Stability against breakup of a negative biexciton with hole masses 3 and 1 and electron mass 1

Five point charges move in continuous three-dimensional space, with H = Σ pᵢ²/2mᵢ + Σᵢ<ⱼ qᵢqⱼ/rᵢⱼ and ħ = 1. Particles 1 to 5 have charges +1, +1, −1, −1, −1 and masses 3, 1, 1, 1, 1. E is the bottom of the spectrum, at zero total momentum. No exclusion principle is imposed, as if identical particles were bosons or all had different internal states. Labels such as 13 name groups of particles. Is there a bound state, and by how much?

All bounds are rounded outwards (lower ones down, upper ones up). Percentages come from the printed numbers and, except the first trial function's, are rounded down.

By the HVZ theorem the continuum starts at the lowest breakup into two fragments. A trial energy proves binding only against lower bounds on those. A fragment with no attraction counts as 0, and a pair with attraction −g/r and ν = 1/mᵢ + 1/mⱼ has −g²/(2ν). Triples are bounded below by a verified local energy (Barta) or by their pairs, and quadruples by a splitting into triples. Upper bounds come from Gaussians or from their own breakups. Rounded outwards:
13, 14, 15: g = 1, ν = 4/3, energy −0.375
23, 24, 25: g = 1, ν = 2, energy −0.25
123, 124, 125: [−0.37583, −0.37500], not shown to be below its pair 13
134, 135, 145: [−0.39500, −0.39213], at least 4.5% below its pair 13
234, 235, 245: [−0.26380, −0.26200], at least 4.8% below its pair 23
1234, 1235, 1245: [−0.73347, −0.64765]
1345: [−0.56336, −0.39213]
2345: [−0.37552, −0.26200]

The breakups, up to symmetry, are:
fragments | their charges | energy
1234 + 5 | 0, −1 | [−0.73347, −0.64765]
134 + 25 | −1, 0 | [−0.64500, −0.64213]
234 + 15 | −1, 0 | [−0.63880, −0.63700]
1345 + 2 | −2, +1 | [−0.56336, −0.39213]
123 + 45 | +1, −2 | [−0.37583, −0.37500]
2345 + 1 | −2, +1 | [−0.37552, −0.26200]
345 + 12 | −3, +2 | 0
The lowest is 1234 + 5.

A first trial function is exp(−Σ aᵢⱼrᵢⱼ²), with a₁₃ = a₁₄ = a₁₅ = 0.038, a₂₃ = a₂₄ = a₂₅ = 0.022 and the rest zero. Its kinetic energy is (3/2)Σaν ≈ (3/2)(3 × 0.038 × 4/3 + 3 × 0.022 × 2) ≈ 0.426. Each ⟨1/r⟩ is √(8/(πΩ)), where Ω is the pair's resistance in a network of conductances aᵢⱼ: Ω₁₂ = 23.92, Ω₁₃ = Ω₁₄ = Ω₁₅ = 19.88, Ω₂₃ = Ω₂₄ = Ω₂₅ = 26.26, Ω₃₄ = Ω₃₅ = Ω₄₅ = 33.33. The potential energy is 0.3263 − 3 × 0.3579 − 3 × 0.3114 + 3 × 0.2764 ≈ −0.852. The total, about −0.426, is 42% short of −0.73347.

Sums of such Gaussians, symmetrized and with every aᵢⱼ locally optimized as a random search adds terms, under a growing cap on their widths, give in ball arithmetic the upper bounds U. Margins are relative, and rounded down.
Gaussians | U | margin below −0.73347 | below −0.64765 (no proof) | seconds
1 | −0.571 | −22.2% | −11.9% | 0.06
4 | −0.656 | −10.6% | 1.28% | 0.2
12 | −0.685 | −6.61% | 5.76% | 0.9
35 | −0.69358 | −5.44% | 7.09% | 2.6
100 | −0.69535 | −5.20% | 7.36% | 8.8
300 | −0.69560 | −5.17% | 7.40% | 53

The best U is 0.048 below the fragments' own upper bound, but two upper bounds prove nothing. Binding stays unproved until 1234 + 5 can be shown to lie above −0.69560. A separate splitting of H into triples gives E ≥ −1.1026, so the binding energy is at most 0.455.

In the last trial state (⟨1/r⟩ is rounded so as to raise the energy, and ⟨r⟩ is uncertified):
pairs | qᵢqⱼ | ⟨1/r⟩ | ⟨r⟩ | ⟨r⟩ of the pair alone
12 | +1 | 0.29513 | 4.34 | –
13, 14, 15 | −1 | 0.44923 | 3.80 | 2.00
23, 24, 25 | −1 | 0.35294 | 4.35 | 3.00
34, 35, 45 | +1 | 0.24007 | 5.46 | –